Ground-state bootstrap of two coupled Kerr oscillators with one-photon driving

Bosonic modes a and b have, with no cut-off on the number of quanta,
  H = a†²a² − 2(a† + a) + b†²b² − 2(b† + b) − 2(a†b + b†a).
Bound its lowest eigenvalue E₀ on both sides.

Bounds, including derived ones, are rounded outwards (lower ones down, upper ones up). Widths and growth factors come from the printed numbers, and keep two significant digits.

Means are taken in a ground state, averaged over (a, b) → (b, a) and complex conjugation, so they are real. The equations of motion are
  [a, H] = 2a†a² − 2b − 2
  [b, H] = 2b†b² − 2a − 2
Stationarity, ⟨[O, H]⟩ = 0, gives
  O = a: 2⟨a†a²⟩ − 2⟨b⟩ − 2 = 0
  O = a²: 4⟨a†a³⟩ + 2⟨a²⟩ − 4⟨ab⟩ − 4⟨a⟩ = 0
  O = ab: 2⟨a†a²b⟩ + 2⟨b†ab²⟩ − 2⟨a²⟩ − 2⟨b²⟩ − 2⟨a⟩ − 2⟨b⟩ = 0
  O = b: 2⟨b†b²⟩ − 2⟨a⟩ − 2 = 0
No operator lowers the ground energy, so ⟨O†[H, O]⟩ ≥ 0:
  O = a: −2⟨a†²a²⟩ + 2⟨b†a⟩ + 2⟨a⟩ ≥ 0
  O = a†: 2⟨a†²a²⟩ + 4⟨a†a⟩ − 2⟨b†a⟩ − 2⟨a⟩ ≥ 0
  O = a†a: 2⟨b†a⟩ + 2⟨a⟩ ≥ 0
  O = a†b: 2⟨a†²b†a²b⟩ − 2⟨a†b†²ab²⟩ + 2⟨a†b†a²⟩ + 4⟨a†b†ab⟩ − 2⟨b†²ab⟩ − 2⟨b†²b²⟩ + 2⟨a†ab⟩ − 2⟨b†ab⟩ + 2⟨b†a⟩ + 2⟨b⟩ ≥ 0

For a short certificate, H equals −12.83 + v†Gv, where the positive pivots of G's Gaussian elimination show that it is a sum of squares:
  v = (b†b, a†a, b, a, b†, a†, 1), G = [1, 0, 0.6629, −0.1965, −0.6629, 0.1965, −1.996; 0, 1, −0.1965, 0.6629, 0.1965, −0.6629, −1.996; 0.6629, −0.1965, 2.3779, −1.71, 0, 0, −1.831; −0.1965, 0.6629, −1.71, 2.3779, 0, 0, −1.831; −0.6629, 0.1965, 0, 0, 0.6141, −0.29, 0.4939; 0.1965, −0.6629, 0, 0, −0.29, 0.6141, 0.4939; −1.996, −1.996, −1.831, −1.831, 0.4939, 0.4939, 11.6018], pivots ≈ 1.0, 1.0, 1.9, 0.79, 0.0021, 0.0019, 0.029
So E₀ ≥ −12.83.

By themselves, squares O†O with O above degree 2 add nothing, since their leading terms can't cancel. They count in the rows that impose both ⟨O†O⟩ ≥ 0 and ⟨O†[H, O]⟩ ≥ 0. The table has the least and greatest ⟨H⟩ that the constraints allow, for all O up to a degree, from exactly checked semidefinite duals. The width between them is relative to 1.15, the best upper bound's gain over the best coherent state, whose energy is about −11.458.

constraints | free moments | lower | upper | width | seconds
squares only | 21 | −12.6152 | none | — | 0.04
both, degree 2 | 29 | −12.6152 | −12.096 | 0.45 | 0.09
both, degree 3 | 66 | −12.6129137 | −12.612860 | 4.7×10⁻⁵ | 0.6
both, degree 4 | 123 | −12.61291133 | −12.61291132 | 8.7×10⁻⁹ | 6

A trial state with 30 oscillator states a mode gives E₀ ≤ −12.61291132. With constraints left out at degree 3, each bound's distance from the opposite end of the best interval, [−12.61291133, −12.61291132], grows by the factor in brackets:

restriction | lower | upper
O above degree 2 only annihilates | −12.6144 (×630) | −12.579 (×660)
O above degree 2 has at most one creation operator | −12.61348 (×240) | −12.6030 (×190)
no O above degree 2 mixes modes | −12.61308 (×71) | −12.6066 (×120)
⟨O†[H, O]⟩ ≥ 0 only to degree 2, stationarity kept | −12.61302 (×46) | −12.6102 (×53)
⟨O†O⟩ only to degree 2 | −12.6141 (×500) | −12.598 (×290)

With ⟨H⟩ at most the trial state's energy, the constraints bound other means, beside uncertified values.

mean of | certified at degree 3 | an optimum with squares only
a†a | [1.98108, 1.98109] | 1.98
a†²a² | [2.97323, 2.97325] | 2.97
a† + a | [2.71117, 2.71119] | 2.71
a†² + a² | [3.01372, 3.01374] | 3.01
a†b + b†a | [3.85733, 3.85734] | 3.86
a†b† + ab | [3.39990, 3.39992] | 3.40
a†b†ab | [3.67092, 3.67095] | 3.67

The best coherent state, rounded to a = 1.3 and b = 1.3, gives E₀ ≤ −11.447. The ratio ⟨a†²a²⟩/⟨a†a⟩² is in [0.7575, 0.7576], so the number distribution is narrower than Poisson's. The variance of a + a† is in [0.6253, 0.6255], below the vacuum's 1. The covariance of a†a and b†b is negative, in [−0.25380, −0.25372].